The inverse-distance sum at B in BS from energy bounds alone

BS has a bond of 1.61 Å, with z pointing from B to S. Ĥ is the Coulomb Hamiltonian of 9 electrons (12 more are frozen) in 8 orbitals: 5σ² 6σ² 2π⁴ 7σ¹ of Hartree–Fock (ROHF) in cc-pVTZ, and the 3 virtual combinations closest to the STO-3G space. Its rounded integrals define a finite-basis problem, not the continuum one. Energies are in mEh, with totals counted from E(ROHF) = −422.185 Eh. The spin-averaged Fock levels are 5σ −973 (71% on S), 6σ −552 (76% on S), 2π −407 (76% on S), 7σ −219 (95% on B), 3π 197 (76% on B) and 8σ 644 (52% on B). Percentages are uncertified weights of orbitals on atoms and, below, of vectors in excitations i → a of the ROHF determinant (only the largest are listed).

ψ is the lowest of 616 ²A₁ states (in C₂v), and A is the inverse-distance sum at B, Σ1/r over the active electrons, with r measured from the B nucleus (in a₀⁻¹). Operators are projected on these states. Enclose ⟨A⟩ in ψ from the concavity of the lowest energy of Ĥ + λA, using a sharp floor under the second level and these trial states, found anew at each λ in fixed orbitals: configuration interaction truncated by excitation rank. Bounds are rounded outwards. Widths are taken from the printed bounds; other table entries, intermediate steps and diagnostics use unrounded values.

As exceptions, the worked example's bounds on ⟨A⟩, its δ, each λ* and ratios quoted in the text come from the printed numbers. The Ritz bound U is rounded up, and Temple's L down.

Shell by shell, ROHF gives 2×0.4652 (5σ) + 2×0.4364 (6σ) + 4×0.3726 (2π) + 0.6654 (7σ) ≈ 3.959. A's spectrum lies between A₋ = 3.21 and A₊ = 6.61. With ψ as a trial state, the lowest ²A₁ level of Ĥ + λ(A − 3.96) obeys E₀(λ) ≤ E₀(0) + λ(⟨A⟩ − 3.96). So ⟨A⟩ is enclosed by a Ritz bound U ≥ E₀(0) and Temple's L = E − σ²/(β − E) ≤ E₀(±λ), where E and σ are a trial state's mean energy and spread. β is the second level (at λ = 0, 59% 6σ → 7σ) rounded down, and is proved by an untimed Cholesky factorization after lifting the lowest state. λ is in mEh per a₀⁻¹.

CISDTQ (478 functions) has U = −70.03. At λ = 200, L = −67.954 − 29.905²/(176 + 67.954) > −71.63, so ⟨A⟩ ≥ 3.96 + (−71.63 + 70.03)/200 ≈ 3.95. At λ = −100, L = −77.108 − 27.710²/(151 + 77.108) ≈ −80.48, so ⟨A⟩ ≤ 3.96 + (−70.03 + 80.48)/100 ≈ 4.07.
λ | E | σ | β | L | ⟨A⟩
−500 | −147.56 | 20.3 | 53 | −149.62 | ≤ 4.12
−200 | −88.32 | 25.0 | 134 | −91.13 | ≤ 4.07
−100 | −77.11 | 27.7 | 151 | −80.48 | ≤ 4.07
−50 | −73.06 | 28.8 | 158 | −76.65 | ≤ 4.10
−20 | −71.12 | 29.3 | 162 | −74.81 | ≤ 4.20
0 | −70.04 | 29.6 | 164 | −73.78 | –
50 | −68.03 | 30.1 | 168 | −71.87 | ≥ 3.92
100 | −67.02 | 30.3 | 172 | −70.87 | ≥ 3.95
200 | −67.95 | 29.9 | 176 | −71.63 | ≥ 3.95
500 | −93.40 | 22.8 | 168 | −95.40 | ≥ 3.90
1000 | −203.96 | 8.72 | 102 | −204.21 | ≥ 3.82

Summed over excited states, the uncertified curvature −E₀″(0) is χ = 2×0.157²/426 (72% 2π → 3π) + 2×0.0893²/857 (56% 6σ → 8σ) + 2×0.209²/901 (51% 6σ → 8σ) + 2×0.112²/997 (48% 6σ² → 3π²) + … ≈ 0.000403. If the uncertainty δ = U − L(0) = 3.75 and χ stayed constant, ±λ would give a width of 2δ/λ + χλ, which is least, 0.11, at λ* = √(7.50/0.000403) ≈ 140. Of the actual 0.12, rounding aside, about 53% comes from curvature, 43% from the errors of L and the rest from the error of U.

For each trial space, trying round λ in a range set by λ*, the excitation gap and A's spread, and with the width in units of 0.0513, the distance from ROHF's 3.9588 to the uncertified true 4.0101:
trial | dimension | ms each | δ | λ* | best λ tried | lower | upper | width
ROHF | 1 | <0.1 | 540 | 1600 | 500, −200 | A₋ | A₊ | 66
CIS | 12 | 0.2 | 520 | 1600 | ±1000 | 3.6 | 4.9 | 25
CISD | 79 | 0.3 | 53 | 510 | 1000, −500 | 3.76 | 4.30 | 11
CISDT | 258 | 2 | 20 | 320 | 200, −500 | 3.91 | 4.21 | 5.8
CISDTQ | 478 | 8 | 3.8 | 140 | 200, −100 | 3.95 | 4.07 | 2.3
CISDTQ5 | 588 | 14 | 0.032 | 13 | ±10 | 4.005 | 4.016 | 0.21
CISDTQ56 | 614 | 15 | 0.0011 | 2.3 | ±2 | 4.0091 | 4.0111 | 0.039

From CISDTQ to CISDTQ56, δ shrinks 3500-fold and the width 60-fold. The ROHF value, 3.95884, is first excluded by CISDTQ5, and CISDTQ56 proves that correlation in this space raises ⟨A⟩ by 0.0502 to 0.0523 a₀⁻¹. Of the uncertified shift, 0.0513, changes of occupation (chiefly 5σ −0.008, 6σ −0.024, 2π −0.100, 3π +0.109 and 8σ +0.021) supply 0.0376. The other 0.0137 is off-diagonal, A_pq times the density matrix, with its largest terms from 2π–3π (4×0.159×0.0552 ≈ 0.035), 6σ–8σ (2×0.205×(−0.0229) ≈ −0.0094) and 5σ–8σ (2×0.142×(−0.0188) ≈ −0.0053).

Varying B–S, with new orbitals but λ kept near its best value above, CISDTQ56 gives:
B–S | ROHF value | β − U | δ | λ | lower | upper
1.40 Å | 4.333 | 278 | 0.00058 | ±2 | 4.3685 | 4.3699
1.61 Å | 3.959 | 234 | 0.0011 | ±2 | 4.0091 | 4.0111
1.90 Å | 3.586 | 167 | 0.00098 | ±2 | 3.6509 | 3.6529
2.20 Å | 3.344 | 113 | 0.00066 | ±2 | 3.3992 | 3.4009
2.60 Å | 3.1 | 85 | 0.00014 | ±1 | 3.16477 | 3.16571

So ⟨A⟩ falls at each step from 1.40 Å to 2.60 Å.